The Neumann gap of a polyomino of 21 squares

· · · · A · · ·
· · · · B · · ·
C D E F G H · ·
I J K L M N O P
· · · Q R S T ·
· · · · U · · ·

With ∂ψ/∂n = 0 on the boundary of these 21 unit squares, the continuum −∇² has λ₁ = 0. Bound λ₂. Refine the bounds with high-order elements.

Bounds are rounded outwards (lower ones down, upper ones up). Widths come from the printed bounds.

Let m be the mean of ψ on a square. Over adjacent pairs, Σ(m − m′)² ≤ ∫|∇ψ|², and the variance within the squares is at most ∫|∇ψ|²/π². Adding the variances between and within them gives 1/λ₂ ≤ 1/a + 1/π², where a is the gap of the squares' graph Laplacian.

Dropping CI, DJ, EK, FL, HN, QR, RS and ST leaves a tree. Join every pair of squares by its path. By Cauchy–Schwarz, 21/a is at most the largest total length of the paths through one link.

link | smaller side | sizes | each side's summed distances to it | total length
GM | ABCDEFGH | 8, 13 | 14, 26 | 8×13 + 13×14 + 8×26 = 494
LM | IJKLQ | 5, 16 | 7, 36 | 5×16 + 16×7 + 5×36 = 372
MN | NOPST | 5, 16 | 6, 37 | 5×16 + 16×6 + 5×37 = 361
FG | CDEF | 4, 17 | 6, 43 | 4×17 + 17×6 + 4×43 = 342
EF | CDE | 3, 18 | 3, 60 | 3×18 + 18×3 + 3×60 = 288
KL | IJK | 3, 18 | 3, 53 | 3×18 + 18×3 + 3×53 = 267
NO | OPT | 3, 18 | 2, 54 | 3×18 + 18×2 + 3×54 = 252
DE | CD | 2, 19 | 1, 78 | 2×19 + 19×1 + 2×78 = 213
JK | IJ | 2, 19 | 1, 71 | 2×19 + 19×1 + 2×71 = 199
BG | AB | 2, 19 | 1, 50 | 2×19 + 19×1 + 2×50 = 157
MR | RU | 2, 19 | 1, 45 | 2×19 + 19×1 + 2×45 = 147
CD | C | 1, 20 | 0, 97 | 20 + 97 = 117
IJ | I | 1, 20 | 0, 90 | 20 + 90 = 110
OP | P | 1, 20 | 0, 73 | 20 + 73 = 93
OT | T | 1, 20 | 0, 73 | 20 + 73 = 93
AB | A | 1, 20 | 0, 69 | 20 + 69 = 89
RU | U | 1, 20 | 0, 64 | 20 + 64 = 84
LQ | Q | 1, 20 | 0, 58 | 20 + 58 = 78
NS | S | 1, 20 | 0, 58 | 20 + 58 = 78
GH | H | 1, 20 | 0, 52 | 20 + 52 = 72

So a ≥ 21/494 and λ₂ ≥ 0.0423. The full Laplacian has the diagonal (1, 2, 2, 3, 3, 3, 4, 2, 2, 3, 3, 4, 4, 4, 3, 1, 2, 4, 3, 2, 1). With 0.168 taken off it, the pivots are 0.832, 0.630, 1.83, 2.29, 2.39, 2.41, 1.83, 1.29, 1.13, 0.814, 0.016, −137, 3.73, 2.76, 2.47, 0.427, 1.81, 3.05, 1.96, 0.166, 0.024. Only L's is negative, so a > 0.168 and λ₂ ≥ 0.165. From above, try a bilinear ψ with these corner values:

  ·   ·   ·   ·  −7  −7   ·   ·   ·
  ·   ·   ·   ·  −6  −6   ·   ·   ·
 23  21  15   7  −2  −6  −8   ·   ·
 23  21  15   6  −1  −7 −11 −15 −16
 23  21  15   3  −3  −8 −12 −15 −17
  ·   ·   ·  −2  −5  −8 −12 −14   ·
  ·   ·   ·   ·  −7  −7   ·   ·   ·

Summed from A to U, ∫|∇ψ|² = (6 + 64 + 24 + 216 + 436 + 388 + 154 + 82 + 24 + 216 + 684 + 292 + 196 + 102 + 76 + 16 + 204 + 106 + 96 + 40 + 24)/6 = 1723/3, ∫ψ² = (1524 + 928 + 17436 + 11772 + 4378 + 418 + 652 + 2344 + 17436 + 11772 + 3762 + 202 + 910 + 3300 + 6358 + 8938 + 210 + 1348 + 3648 + 6340 + 1650)/36 = 52663/18 and ∫ψ = −1/4. Without its mean, ψ gives λ₂ ≤ 0.197. On triangles of diameter h, Crouzeix–Raviart elements with Liu's correction, and conforming linear ones, give these lower and upper bounds:

h | edges | lower | upper | width/upper | time
1 | 140 | 0.174 | 0.196 | 11% | 7 ms
1/2 | 532 | 0.1803 | 0.1885 | 4.4% | 10 ms
1/4 | 2072 | 0.1826 | 0.1859 | 1.8% | 30 ms
1/8 | 8176 | 0.1836 | 0.1849 | 0.70% | 0.2 s (also bounding λ₃ to λ₆)

The finest mesh also proves λ₃ ≥ ρ = 0.342. For a normalized trial state u of energy Λ < ρ and a field σ with div σ = −Λu and σ·n = 0 on the walls, let η² = ∫|σ − ∇u|². Lehmann–Goerisch gives 1/λ₂ ≤ 1/Λ + ρη²/(Λ²(ρ − Λ)).

degree | triangles | η² | lower | upper Λ | width/upper | time
2 | 84 | 0.0023 | 0.1809 | 0.1859 | 2.7% | 10 ms
3 | 252, graded | 3.1×10⁻⁵ | 0.184163 | 0.1842311 | 0.037% | 30 ms
4 | 420, graded | 8.5×10⁻⁷ | 0.1842075 | 0.1842094 | 0.0010% | 60 ms